A quantum Hall bilayer at total filling 1 of the lowest Landau level, with Yukawa repulsion

Spin-polarized electrons, half in each of two infinite planes, are confined to the lowest Landau level, at total filling ν = 1, with no tunnelling. Lengths are in magnetic lengths ℓ, and energies in e²/ℓ. The pair potential is v(r) = exp(−0.3r)/r, with transform v̂(k) = 2π/√(k² + 0.09). Between the layers it is v_o = v(√(r² + d²)), for separations d = 0.3, 1 and 3. We bound ε, the least interaction energy per particle less the uniform mean field, in this projected model.

Bounds are rounded outwards: lower ones and their terms down, and upper ones (the trial states' energies) up. Gaps and percentages come from the printed numbers.

A particle has on average aₘ ≥ 0 partners of relative angular momentum m in its own layer, and bₘ ≥ 0 in the other. The guiding centres Rⱼ have three nonnegative structure factors s = ⟨|Σⱼσⱼ exp(ik·Rⱼ)|²⟩/N, averaged over angles. In s₊, σ = 1 and the mean density's peak is removed; in s₋, σ = ±1 by layer; and in sₓ, σ flips the layer. With [f] = ∫s f exp(−x/2) dx, x = k² and Laguerre's Lₘ(x),

aₘ = 1 − 2(−1)ᵐ + ([Lₘ]₊ + [Lₘ]₋)/2, bₘ = 1 + ([Lₘ]₊ − [Lₘ]₋)/2, [Lₘ]ₓ = (−1)ᵐ(2 − bₘ).

The last relation holds because swapping a pair's labels is, by the statistics, swapping its positions. Likewise aₘ = 0 for even m. With U_± = (v̂ ± v̂_o)/(8π), ε = ε₀ + ([U₊]₊ + [U₋]₋)/2, where ε₀ = −½∫(U₊ + U₋) exp(−x/2) dx = −0.50092, rounded down. Since s ≥ 0, any W ≤ U has [W] ≤ [U], and any Y ≥ 0 has [Y] ≥ 0. A certificate is a W whose moment the constraints bound from below. Interval arithmetic proves each inequality for all x > 0.

d = 0.3.
W₊ = 0.06395L₀ + 0.001L₁ = 0.06495 − 0.001x ≤ U₊
W₋ = 0.06185L₀ + 0.0019L₁ = 0.06375 − 0.0019x ≤ U₋
Y = 0.001L₀ − 0.0009L₁ = 0.0001 + 0.0009x ≥ 0

x | 0.5 | 1 | 2 | 4 | 7 | 10 | 15
U₊ | 0.5840 | 0.4145 | 0.2850 | 0.1910 | 0.1361 | 0.1091 | 0.0844
W₊ | 0.0645 | 0.0640 | 0.0630 | 0.0610 | 0.0580 | 0.0550 | 0.0500
U₋ | 0.0670 | 0.0644 | 0.0609 | 0.0562 | 0.0517 | 0.0484 | 0.0443
W₋ | 0.0628 | 0.0619 | 0.0600 | 0.0562 | 0.0505 | 0.0448 | 0.0353
Y | 0.0006 | 0.0010 | 0.0019 | 0.0037 | 0.0064 | 0.0091 | 0.0136

So [W₊]₊ + [W₋]₋ − [Y]ₓ = 0.242 − 0.1299ν + 0.0031b₀ + 0.0029a₁, and ε ≥ −0.50092 + 0.05605 = −0.44487.

d = 1.
W₊ = 0.135L₀ + 0.01L₁ = 0.145 − 0.01x ≤ U₊
W₋ = W₊ ≤ U₋

x | 0.5 | 1 | 2 | 4 | 7 | 10 | 15
U₊ | 0.4765 | 0.3238 | 0.2137 | 0.1400 | 0.1004 | 0.0820 | 0.0657
W₊ | 0.1400 | 0.1350 | 0.1250 | 0.1050 | 0.0750 | 0.0450 | −0.0050
U₋ | 0.1745 | 0.1552 | 0.1322 | 0.1073 | 0.0873 | 0.0754 | 0.0630

So [W₊]₊ + [W₋]₋ = 0.5 − 0.29ν + 0.02a₁, and ε ≥ −0.50092 + 0.10500 = −0.39592.

d = 3.
W₊ = 0.168L₀ + 0.015L₁ = 0.183 − 0.015x ≤ U₊
W₋ = W₊ ≤ U₋

x | 0.5 | 1 | 2 | 4 | 7 | 10 | 15
U₊ | 0.3580 | 0.2499 | 0.1752 | 0.1239 | 0.0939 | 0.0787 | 0.0644
W₊ | 0.1755 | 0.1680 | 0.1530 | 0.1230 | 0.0780 | 0.0330 | −0.0420
U₋ | 0.2930 | 0.2290 | 0.1707 | 0.1233 | 0.0939 | 0.0787 | 0.0644

So [W₊]₊ + [W₋]₋ = 0.612 − 0.366ν + 0.03a₁, and ε ≥ −0.5010 + 0.1230 = −0.3780.

Upper bounds come from Hartree–Fock states. In a coherent one every electron is in the layers' even superposition, and in a staggered one each layer has its own shifted copy of the pattern.

State | d = 0.3 | d = 1 | d = 3
coherent uniform occupation | −0.4385 | −0.3550 | −0.278
staggered stripes | −0.4071 (period 15.1) | −0.3313 (period 5.3) | −0.319 (period 4)
staggered triangular Wigner crystal | −0.3314 | −0.3272 | −0.325
staggered square Wigner crystal | −0.3395 | −0.3296 | −0.325

Optimized lower bounds follow, first from the pair constraints up to a given m, and last with one group of them left out.

Constraints | d = 0.3 | d = 1 | d = 3 | Time
s ≥ 0 alone | −0.5010 | −0.5010 | −0.501 | –
m ≤ 1 | −0.4447 | −0.3937 | −0.378 | 0.05 s
m ≤ 3 | −0.4447 | −0.3937 | −0.378 | 0.08 s
m ≤ 5 | −0.4434 | −0.3889 | −0.378 | 0.1 s
m ≤ 7 | −0.4431 | −0.3885 | −0.374 | 0.2 s
m ≤ 11 | −0.4431 | −0.3883 | −0.374 | 0.2 s
m ≤ 15 | −0.4431 | −0.3881 | −0.374 | 0.5 s
m ≤ 19 | −0.4431 | −0.3880 | −0.374 | 0.6 s
m ≤ 19 without the statistics' zeros | −0.4431 | −0.3902 | −0.377 | –
m ≤ 18 without aₘ ≥ 0 | −0.4431 | −0.3880 | −0.374 | –
m ≤ 19 without bₘ ≥ 0 | −0.4431 | −0.3884 | −0.374 | –
m ≤ 19 without sₓ ≥ 0 | −0.4441 | −0.3902 | −0.374 | –

With gaps relative to the best trial energy:
At d = 0.3, −0.4431 ≤ ε ≤ −0.4385 (1.0%).
At d = 1, −0.3880 ≤ ε ≤ −0.3550 (9.3%).
At d = 3, −0.374 ≤ ε ≤ −0.325 (15%), so the coherent uniform state (Halperin's 111) isn't the ground state.

The first amplitudes at the relaxations' optima are uncertified, and 0 means under 0.0005.

m | 0 | 1 | 2 | 3 | 4 | 5 | 6 | 7
pseudopotential Vₘ in a layer | 0.651 | 0.234 | 0.140 | 0.0978 | 0.0733 | 0.0575 | 0.0466 | 0.0385
d = 0.3, Vₘ across | 0.520 | 0.227 | 0.138 | 0.0968 | 0.0728 | 0.0572 | 0.0463 | 0.0383
d = 0.3, aₘ | 0 | 0.68 | 0 | 2.71 | 0 | 2.60 | 0 | 3.05
d = 0.3, bₘ | 0 | 3.32 | 0 | 1.28 | 0.02 | 1.29 | 0.37 | 0
d = 1, Vₘ across | 0.321 | 0.183 | 0.122 | 0.0884 | 0.0677 | 0.0538 | 0.0439 | 0.0366
d = 1, aₘ | 0 | 0.17 | 0 | 4.64 | 0 | 1.51 | 0 | 0
d = 1, bₘ | 0.30 | 2.64 | 1.06 | 0 | 0.19 | 0 | 2.17 | 0.95
d = 3, Vₘ across | 0.100 | 0.0773 | 0.0614 | 0.0500 | 0.0414 | 0.0349 | 0.0297 | 0.0256
d = 3, aₘ | 0 | 0.17 | 0 | 4.65 | 0 | 1.53 | 0 | 0
d = 3, bₘ | 0.39 | 2.37 | 1.27 | 0 | 0 | 0.24 | 2.07 | 1.50